A particle in a floor plan of 13 rectangles

A · · · · ·
B C D · · ·
E F G H I J
K · · · L M

The columns are 3, 2, 2, 4, 1 and 3 wide, and the rows, from the top, 2, 1, 2 and 1 high. Bound the lowest eigenvalue λ of the continuum −∇² in the lettered region, with ψ = 0 on its walls. How much does λ rise when one rectangle is removed?

Bounds, including those on each rise, are rounded outwards (lower ones down, upper ones up). Gaps and rises come from the printed bounds.

Enlarging the region lowers λ, so the enclosing 15×6 box gives λ ≥ π²(1/225 + 1/36) ≥ 0.3180. Rounding it into a disc of the same area 50 also lowers it (Faber–Krahn), so λ ≥ 2.4048²π/50 ≥ 0.3633. Along a wall-to-wall chord of length ℓ, the kinetic energy is at least π²/ℓ² per unit probability. Summed over the axis-parallel chords through a point, 1/ℓ² is 1/225 + 1/36 = 29/900 in E; 1/49 + 1/36 = 85/1764 in B; 1/225 + 1/9 = 26/225 in F, G, I and J; 1/49 + 1/9 = 58/441 in C and D; 1/36 + 1/9 = 5/36 in A and K; 1/16 + 1/9 = 25/144 in L and M; and no less in H. So λ ≥ 29π²/900 ≥ 0.3180.

The inscribed 7×3 rectangle BCDEFG gives λ ≤ 58π²/441 ≤ 1.299. A better trial state mixes the normalized ground states of two rectangles, each extended by zero: u₁ on BCDEFG (7×3, level 1.299) and u₂ on ABEK (3×6, level 1.371). Where they overlap, (∫uᵢuⱼ, ∫∇uᵢ·∇uⱼ) is (0.408, 0.195) for u₁u₂. These are rounded to the safe side, and ψ = 10u₁ + 9u₂ has ∫ψ² ≥ 254.44 and ∫|∇ψ|² ≤ 276.051, so λ ≤ 1.085.

Hersch's method gives each shared edge its own number p, and adds p∫ψ² over that edge to the energy on one side and −p∫ψ² on the other, which changes nothing in total. Each rectangle then separates into intervals with these Robin coefficients at their ends (∞ at walls), and λ is at least the lowest rectangle's level. The table gives each interval's two coefficients and its ground state, with rounded constants and coordinates measured within the rectangle, and adds up the exact levels, each rounded down.

rectangle | x ends: ground state | y ends: ground state | level ≥
A | (∞, ∞): sin(πx/3) | (−0.62, ∞): sinh(0.435(2−y)) | 1.096 − 0.189 = 0.907
B | (∞, 0.66): sin(0.762x) | (−0.16, 0.62): cos(0.559y + 0.28) | 0.580 + 0.311 = 0.891
C | (−0.66, 0.43): cosh(0.680(2−x) + 0.75) | (−0.5, ∞): sin(1.17(1−y)) | −0.463 + 1.358 = 0.895
D | (−0.43, ∞): sin(0.320(2−x)) | (−0.72, ∞): sin(0.891(1−y)) | 0.102 + 0.794 = 0.896
E | (∞, 0.4): sin(0.697x) | (1.06, 0.16): sin(0.638y + 0.54) | 0.486 + 0.406 = 0.892
F | (−0.4, 0.57): sinh(0.359(2−x) + 0.74) | (∞, 0.5): sin(1.01y) | −0.129 + 1.028 = 0.899
G | (−0.57, 1.25): sinh(0.511(2−x) + 0.43) | (∞, 0.72): sin(1.08y) | −0.262 + 1.165 = 0.903
H | (−1.25, 0.75): cosh(1.25(4−x) + 0.69) | (∞, ∞): sin(πy/2) | −1.563 + 2.467 = 0.904
I | (−0.75, 0.51): cosh(0.821(1−x) + 0.73) | (1.72, ∞): sin(1.26(2−y)) | −0.675 + 1.576 = 0.901
J | (−0.51, ∞): sinh(0.443(3−x)) | (0.6, ∞): sin(1.05(2−y)) | −0.197 + 1.093 = 0.896
K | (∞, ∞): sin(πx/3) | (∞, −1.06): sinh(0.427y) | 1.096 − 0.183 = 0.913
L | (∞, 0.51): sin(1.84x) | (∞, −1.72): sinh(1.58y) | 3.389 − 2.497 = 0.892
M | (−0.51, ∞): sinh(0.443(3−x)) | (∞, −0.6): sin(1.05y) | −0.197 + 1.108 = 0.911

Hence λ ≥ 0.891, set by B. Subdividing tightens this. Each row below uses the optimal p on its grid for the lower bound, and Rayleigh–Ritz with piecewise biquadratic functions for the upper one. Graded parts grow as 1:3:5:… from both ends.

parts per side | numbers p | functions | lower | upper | gap/upper | time
1 | 15 | 31 | 0.895 | 0.989 | 9.5% | 8 ms
2 equal | 82 | 165 | 0.916 | 0.969 | 5.5% | 20 ms
4 equal | 372 | 745 | 0.936 | 0.963 | 2.8% | 40 ms
8 equal | 1576 | 3153 | 0.948 | 0.961 | 1.4% | 0.2 s
8 graded | 1576 | 3153 | 0.9538 | 0.9593 | 0.57% | 0.2 s
16 graded | 6480 | 12961 | 0.9574 | 0.9591 | 0.18% | 0.9 s

The certificate's 0.891 closes 89% of the gap between Faber–Krahn's 0.3633 and the upper bound 0.9591.

Removing a rectangle can only raise λ. The same method encloses the new level, here for seven of the rectangles, favouring the well-occupied ones, beside the (uncertified) probability that each held before. Rises are measured from [0.9574, 0.9591].

removed | probability | lower | upper | rise
A | 7.3% | 1.134 | 1.137 | 18% to 19%
B, which cuts off A | 21% | 1.477 | 1.481 | 53% to 55%
D | 0.5% | 0.9829 | 0.9859 | 2.4% to 3.0%
E, which cuts off K | 46% | 1.583 | 1.585 | 65% to 66%
F | 16% | 1.330 | 1.333 | 38% to 40%
G, which cuts off HIJLM | 2.1% | 0.9963 | 0.9990 | 3.8% to 4.4%
I, which cuts off JLM | <0.1% | 0.9564 | 0.9591 | at most 0.18%